Is there a gap in a qutrit chain with the moves 01 ↔ 12, 10 ↔ 21 and 20 ↔ 22?

Each site of an infinite chain has the states |0⟩, |1⟩, |2⟩, and H = Σhᵢ, where hᵢ acts on 2 consecutive sites as P₁ + P₂ + P₃ + P₄, with orthogonal projectors on
P₁: |01⟩ − |12⟩
P₂: |10⟩ + |21⟩
P₃: 2|20⟩ − |22⟩
P₄: the span of |02⟩, |11⟩
Bound Δ, the infimum of the positive spectrum over all finite defects and domain walls between zero-energy states.

All bounds are rounded outwards (lower ones down, upper ones up). The percentage width comes from the printed bounds, as does the percentage after “at least”, which is rounded down.

The moves conserve the count N(1). Up to period 3, the repeating pattern on which no term acts is 0.

Upper bounds. H maps a finite defect in such patterns only to other shapes and positions of it, and any positive level among these is at least Δ (z is the Bloch phase per step, tried at ±1). A search of hundreds of defects for low levels gave this example:
- …000 122222 000… reaches more than 1000 shapes. Keeping 3, 10, 40, 200, 1000 of them, always adding the narrowest neighbour (widths up to 6, 6, 6, 7, 9), and minimizing ⟨H²⟩/⟨H⟩, which ignores zero modes, gives Δ ≤ 1.74, 0.454, 0.408, 0.383, 0.375, the last at z = 1.

On 3 sites, h₁+h₂ splits the strings on which it acts into connected classes:
001 010 012 021 120 122 (and 1 more with this spectrum): [[5,0,−5,0,0,0], [0,10,0,5,−5,0], [−5,0,10,0,0,−5], [0,5,0,15,0,0], [0,−5,0,0,13,−4], [0,0,−5,0,−4,7]]/10, characteristic polynomial 80x⁶ − 480x⁵ + 1080x⁴ − 1120x³ + 525x² − 90x + 1, eigenvalues 0.0119, 0.373, 0.639, 1.36, …
002: 1
011 110 121 (and 1 more with this spectrum): [[3,0,−1], [0,3,1], [−1,1,2]]/2, eigenvalues 1/2, 3/2, 2
020 022: [[9,−2], [−2,6]]/5, eigenvalues 1, 2
111: 2
200 202 220 222: [[4,0,−2,0], [0,9,0,−2], [−2,0,5,−2], [0,−2,−2,2]]/5, characteristic polynomial 125x⁴ − 500x³ + 625x² − 250x + 16, eigenvalues 0.0784, 0.612, 1.39, 1.92

Lower bounds. Let εₘ be the least nonzero level of m consecutive terms with open ends. Terms more than 1 apart commute, so their products are ≥ 0, and ‖h‖ ≤ 1. Squaring the block and adding its translates, as Knabe did, then gives Δ ≥ (mεₘ − 1)/(m − 1), which no length below makes positive. More flexibly, a semidefinite program makes Σᵢⱼhᵢhⱼ/(m − |i − j|) − γΣhᵢ/m + Y⊗1 − 1⊗Y ≥ 0 on the block, where Y acts on the excited states of m − 1 terms, within each class of strings that they connect. Over all translates Y cancels and only distant products are missing, so H² ≥ γH and Δ ≥ γ.
m | largest matrix | εₘ ≥ | in the class of | unknowns in Y | γ | seconds
2 | 6 | 0.0119 | 001 | 5 | fails (≈ −0.98) | 0.03
3 | 16 | 0.0325 | 0001 | 69 | 0.101 | 0.08
4 | 40 | 0.0500 | 00001 | 499 | 0.204 | 0.3
5 | 120 | 0.0581 | 000001 | 3917 | 0.253 | 20

What mattered at m = 4. Each version of that inequality is limited by a worst block state (uncertified), whose products at distance 0, 1, … add up to about the best γ, in units of its energy. With Y = 0 it has 22, 44, 28, 6% of its energy on successive terms, whereas Y forces equal shares.
version | % of its energy in the leading parts of h | products by distance | γ
Y = 0 | P₂: 46, P₃: 26, P₄: 18, P₁: 10 | 1.000, −1.290, 0.060, 0.011 | none
no products beyond distance 1 | P₄: 32, P₃: 31, P₁: 22, P₂: 15 | 1.000, −1.040 | none
full | P₄: 34, P₃: 29, P₁: 22, P₂: 15 | 1.000, −0.969, 0.141, 0.032 | 0.204

So 0.253 ≤ Δ ≤ 0.375, a width of 33% of the upper bound. The level ε₅ ≤ 0.0582, with 4, 14, 27, 37, 18% of its energy on successive terms, lies at least 76% below Δ: the ends put it inside the bulk gap.